A relativistic kinetic energy with a quadratic-plus-quartic potential in three dimensions

(a) A particle in three dimensions has H = √(p² + M²) + V with M = 0 and V = 4r⁴ + 4r² (ħ = c = 1). Enclose its lowest energy E₀ with angular momentum ℓ = 1.
(b) As in (a), with ℓ = 2.
(c) As in (a), with ℓ = 3.

Bounds are rounded outwards (lower ones down, upper ones up), and Kato's constant is rounded down. Gaps and percentages come from the rounded numbers as printed.

(a) Writing ψ = rYf(r), with Y a spherical harmonic, makes f a radial function in 5 dimensions, on which |p| acts as it does there. As e^(−t|p|) preserves positivity, Barta's |p| ≥ (|p|φ)/φ holds for φ > 0. On the Poisson kernel b(b² + r²)^(−3), and on its integral over b, |p| acts as −∂/∂b.

Kato's inequality has the constant π/2 > 25/16 here, so |p| ≥ (25/16)/r. With U = V + (25/16)/r,
  r(U − 17/4) = 4r⁵ + 4r³ − 17r/4 + 25/16 = (r − 1/2)²(4r³ + 4r² + 7r + 6) + 1/16 ≥ 0
so E₀ ≥ 17/4 = 4.25.

φ = (1/4 + r²)^(−2) gives |p| ≥ 2/(1/4 + r²). With U = V + 2/(1/4 + r²),
  (4r² + 1)(U − 31/6) = 16r⁶ + 20r⁴ − 50r²/3 + 17/6 = 16r²(r² − 1/4)² + 28(r² − 53/168)² + 47/1008 ≥ 0
so E₀ ≥ 31/6 > 5.16.

φ = (4/9 + r²)^(−3) gives |p| ≥ (10/3 − 3r²/2)/(4/9 + r²). With U = V + (10/3 − 3r²/2)/(4/9 + r²),
  (9r² + 4)(U − 27/5) = 36r⁶ + 52r⁴ − 461r²/10 + 42/5 = (r² − 1/3)²(36r² + 378/5) + 2r⁴/5 + 3r²/10 ≥ 0
so E₀ ≥ 27/5 = 5.4.

Upper bound. The state f = e^(−a²r²/2) has ⟨H⟩ = 8a/(3√π) + 35/a⁴ + 10/a². That is least near a = 2.90, and a = 3 gives E₀ ≤ 8/√π + 35/81 + 10/9 = 125/81 + 8/√π < 6.06.

So 5.40 ≤ E₀ ≤ 6.06, a gap of 11% of the height above M + min V (6.05). Numerically (uncertified) E₀ ≈ 6.046. On the same scale the lower bounds 4.25, 5.16 and 5.40 miss it by 30%, 15% and 11%, and the upper by 0.23%.

(b) Writing ψ = r²Yf(r), with Y a spherical harmonic, makes f a radial function in 7 dimensions, on which |p| acts as it does there. On the Poisson kernel b(b² + r²)^(−4), and on its integral over b, |p| acts as −∂/∂b.

Kato's inequality has the constant 8/π > 5/2 here, so |p| ≥ (5/2)/r. With U = V + (5/2)/r,
  r(U − 152/25) = 4r⁵ + 4r³ − 152r/25 + 5/2 = (r − 3/5)²(4r³ + 24r²/5 + 208r/25 + 232/125) + (32/5)(r − 107/200)² ≥ 0
so E₀ ≥ 152/25 = 6.08.

φ = (4/9 + r²)^(−3) gives |p| ≥ 4/(4/9 + r²). With U = V + 4/(4/9 + r²),
  (9r² + 4)(U − 62/9) = 36r⁶ + 52r⁴ − 46r² + 76/9 = (r² − 1/3)²(36r² + 76) + 2r²/3 ≥ 0
so E₀ ≥ 62/9 > 6.88.

φ = (9/16 + r²)^(−4) gives |p| ≥ (21/4 − 4r²/3)/(9/16 + r²). With U = V + (21/4 − 4r²/3)/(9/16 + r²),
  (16r² + 9)(U − 57/8) = 64r⁶ + 100r⁴ − 298r²/3 + 159/8 = (r² − 3/8)²(64r² + 116) + 32(r² − 1/3)² + 1/144 ≥ 0
so E₀ ≥ 57/8 > 7.12.

Upper bound. The state f = e^(−a²r²/2) has ⟨H⟩ = 16a/(5√π) + 63/a⁴ + 14/a². That is least near a = 3.11, and a = 3 gives E₀ ≤ 48/(5√π) + 7/9 + 14/9 = 7/3 + 48/(5√π) < 7.75.

So 7.12 ≤ E₀ ≤ 7.75, a gap of 8.1% of the height above M + min V (7.74). Numerically (uncertified) E₀ ≈ 7.735. On the same scale the lower bounds 6.08, 6.88 and 7.12 miss it by 21%, 11% and 7.9%, and the upper by 0.19%.

(c) Writing ψ = r³Yf(r), with Y a spherical harmonic, makes f a radial function in 9 dimensions, on which |p| acts as it does there. On the Poisson kernel b(b² + r²)^(−5), and on its integral over b, |p| acts as −∂/∂b.

Kato's inequality has the constant 9π/8 > 7/2 here, so |p| ≥ (7/2)/r. With U = V + (7/2)/r,
  r(U − 31/4) = 4r⁵ + 4r³ − 31r/4 + 7/2 = (r − 5/8)²(4r³ + 5r² + 139r/16 + 2279/256) + (1/256)(r − 2)² + 113/16384 ≥ 0
so E₀ ≥ 31/4 = 7.75.

φ = (4/9 + r²)^(−4) gives |p| ≥ (16/3)/(4/9 + r²). With U = V + (16/3)/(4/9 + r²),
  (9r² + 4)(U − 171/20) = 36r⁶ + 52r⁴ − 1219r²/20 + 69/5 = 36r²(r² − 5/12)² + 82(r² − 84/205)² + 33/1025 ≥ 0
so E₀ ≥ 171/20 = 8.55.

φ = (9/16 + r²)^(−5) gives |p| ≥ (27/4 − 4r²/3)/(9/16 + r²). With U = V + (27/4 − 4r²/3)/(9/16 + r²),
  (16r² + 9)(U − 26/3) = 64r⁶ + 100r⁴ − 124r² + 30 = (r² − 1/2)²(64r² + 20) + 144(r² − 5/12)² ≥ 0
so E₀ ≥ 26/3 > 8.66.

Upper bound. The state f = e^(−a²r²/2) has ⟨H⟩ = 128a/(35√π) + 99/a⁴ + 18/a². That is least near a = 3.28, and a = 7/2 gives E₀ ≤ 64/(5√π) + 1584/2401 + 72/49 < 9.36.

So 8.66 ≤ E₀ ≤ 9.36, a gap of 7.5% of the height above M + min V (9.30). Numerically (uncertified) E₀ ≈ 9.295. On the same scale the lower bounds 7.75, 8.55 and 8.66 miss it by 17%, 8.0% and 6.8%, and the upper by 0.70%.